Ground-state conditions on ⟨ZZ⟩ for the transverse-field Ising ferromagnet on the Union Jack lattice, J = (−1, −1), h = 2

Spins 1/2 with Pauli matrices X, Y, Z sit on the infinite Union Jack lattice (the dual of the tiling 4.8²). Its 2D cell has two sites (A, B), and A(1,0) is A shifted by (1,0) cells. Each cell's six bonds form two symmetry classes:
class 1, J₁ = −1: A–A(1,0), A–A(0,1) (making a connected net)
class 2, J₂ = −1: A–B, A–B(1,0), A–B(0,−1), A–B(1,−1) (making a connected net)
H = Σ J ZᵢZⱼ − h Σ Xᵢ counts each bond once, with h = 2. Bound z₁, the mean of ⟨ZZ⟩ over the class-1 bonds, from both sides, for every periodic state that has the least energy per site, e.

Bounds and ranges are rounded outwards (lower ends down, upper ends up). Widths and percentages come from the printed numbers.

Let z₁, z₂ be the means of ⟨ZZ⟩ over each class and x(A), x(B) those of ⟨X⟩ over each letter's sites. Then e = −z₁ − 2z₂ − x(A) − x(B). A ground state is stationary, ⟨[H, O]⟩ = 0 for any local O. It is also stable, ⟨P†[H, P]⟩ ≥ 0, as no local operator P can lower its energy (Bratteli–Kishimoto–Robinson). Both conditions are linear in the state, so they survive averaging over symmetries.

Call A site 0 and its neighbours A(1,0), A(−1,0), A(0,1), A(0,−1), B, B(1,0), B(0,−1), B(1,−1) sites 1 to 8. Then
  [H, Z₀]/2i = 2Y₀
  [H, Y₀]/2i = −2Z₀ + X₀Z₁ + X₀Z₂ + X₀Z₃ + X₀Z₄ + X₀Z₅ + X₀Z₆ + X₀Z₇ + X₀Z₈
For P = aZ₀ + ibY₀, stability reads a²(2x(A)) + 2ab(2) + b²(2x(A) + 4z₁ + 4z₂) ≥ 0 for all real a and b. So x(A) > 0 and, since |⟨ZZ⟩| ≤ 1, the determinant gives 2x(A)² + 8x(A) ≥ 2. That alone proves x(A) ≥ 0.236.
Stationarity of Y₀Z₁, with equivalent strings merged, is
  x(A) + 2⟨Y₀Y₁⟩ − 2z₁ + ⟨X₀Z₁Z₂⟩ + 2⟨X₀Z₁Z₃⟩ + 2⟨X₀Z₁Z₅⟩ + 2⟨X₀Z₁Z₆⟩ = 0.

Any state bounds e from above. These repeat a unit along the given cell vectors, perhaps with commuting or disjoint gates on top, so that interval arithmetic can evaluate them on the infinite lattice.
optimized unit | repeated by | e ≤
two unentangled spins | (1,0) (0,1) | −3.3671
two spins with 6 commuting gates exp(−iθSᶻSᶻ), one a bond, in local axes | (1,0) (0,1) | −3.3687
one 16-site cluster | (2,2) (2,−2) | −3.3683
one 16-site cluster joined by three 4-site gates | (2,2) (2,−2) | −3.3687

The matrix ⟨P†Q⟩ over any list of operators is positive semidefinite in every state. A ground state averaged over symmetries keeps its energy, so entries can be equated under translations and 8 point operations, and many vanish or coincide by spin symmetries and time reversal. Optimizing over the remaining entries, or moments, is a semidefinite program, whose dual certificate is verified in interval arithmetic. Lists are centred on A and B, with 1 included, and reach is the sum of an operator's sites' distances from the centre, in bonds. This positivity uses X, Y, Z to reach 2 (75+63); H's own bond strings to reach 4 (56+48); other Pauli strings on bonds to reach 2 (128+64). Stability uses X, Y, Z to reach 2 (75+63); bond strings to reach 1 (72+36). The equations come from those short products O of two listed operators whose commutator needs no new moment. Each row minimizes and maximizes z₁, and also e where no trial energy is assumed.
row | constraints | moments | equations | z₁ | width, of the possible 2 | e | seconds for z₁
1 | positivity, and e at most the unentangled state's | 618 | 0 | 0.900 to 0.950 | 2.5% | ≥ −3.3710 | 1
2 | positivity, and e at most the best trial state's | 618 | 0 | 0.906 to 0.945 | 2.0% | ≥ −3.3710 | 2
3 | positivity and stationarity, with no trial state | 618 | 14 | −0.854 to 0.936 | 90% | −3.3706 to 2.3365 | 1
4 | row 3, and stability for P on one site | 618 | 14 | 0.016 to 0.932 | 46% | −3.3706 to −2.0384 | 2
5 | row 3, and stability for sums of one-site operators | 685 | 31 | 0.112 to 0.932 | 41% | −3.3706 to −2.1911 | 2
6 | row 5, with bond strings in those sums | 1393 | 144 | 0.194 to 0.931 | 37% | −3.3702 to −2.3361 | 5
7 | row 6 without stationarity | 1393 | 0 | 0.163 to 0.931 | 38% | −3.3705 to −2.2925 | 5
8 | row 6, and e at most the best trial state's | 1393 | 144 | 0.925 to 0.931 | 0.30% | ≥ −3.3702 | 8
9 | row 8 with longer lists | 3245 | 144 | 0.927 to 0.930 | 0.15% | ≥ −3.3693 | 55

Row 9 takes X, Y, Z to reach 3 (147+135); products of spins two steps apart to reach 2 (324+162) for positivity. The trial energy alone (row 2) leaves a window of 0.039, stability and stationarity alone (row 6) leave 0.737, and together (row 8) they leave 0.006. With no wavefunction at all, the conditions prove e ≤ −2.3361, which is weaker than even the unentangled state.

The rows' certificates aren't printed. Row 9 gives the best lower bound on e, and a trial state the best upper one. So −3.3693 ≤ e ≤ −3.3687. Quantum Monte Carlo on 968 sites at temperature 1/10 gives an uncertified −3.3692 ± 0.0006.
The result is 0.927 ≤ z₁ ≤ 0.930, from row 9. The unentangled state has 0.932, which is ruled out, and the best trial state has 0.930. Row 8 also bounds other symmetry-averaged means:
mean | proved range
z₂ | 0.851 to 0.857
x(A) | 0.264 to 0.272
x(B) | 0.462 to 0.469
ZZ on A–A(1,1) (2 steps apart) | 0.923 to 0.930
ZZ on A–B(−1,0) (2 steps apart) | 0.848 to 0.855
ZZ on A–B(−1,1) (3 steps apart) | 0.846 to 0.856

At other fields, row 6 needs no trial state to give:
h | z₁ | e | width of e's range, relative to its lower end
0.5 | −0.070 to 0.997 | −3.0235 to −0.8297 | 73%
1 | 0.056 to 0.984 | −3.0935 to −1.3620 | 56%
1.5 | 0.141 to 0.963 | −3.2093 to −1.8564 | 42%
2.5 | 0.223 to 0.885 | −3.5754 to −2.8099 | 21%
3 | 0.231 to 0.825 | −3.8241 to −3.2822 | 14%
4 | 0.201 to 0.650 | −4.4505 to −4.2294 | 5.0%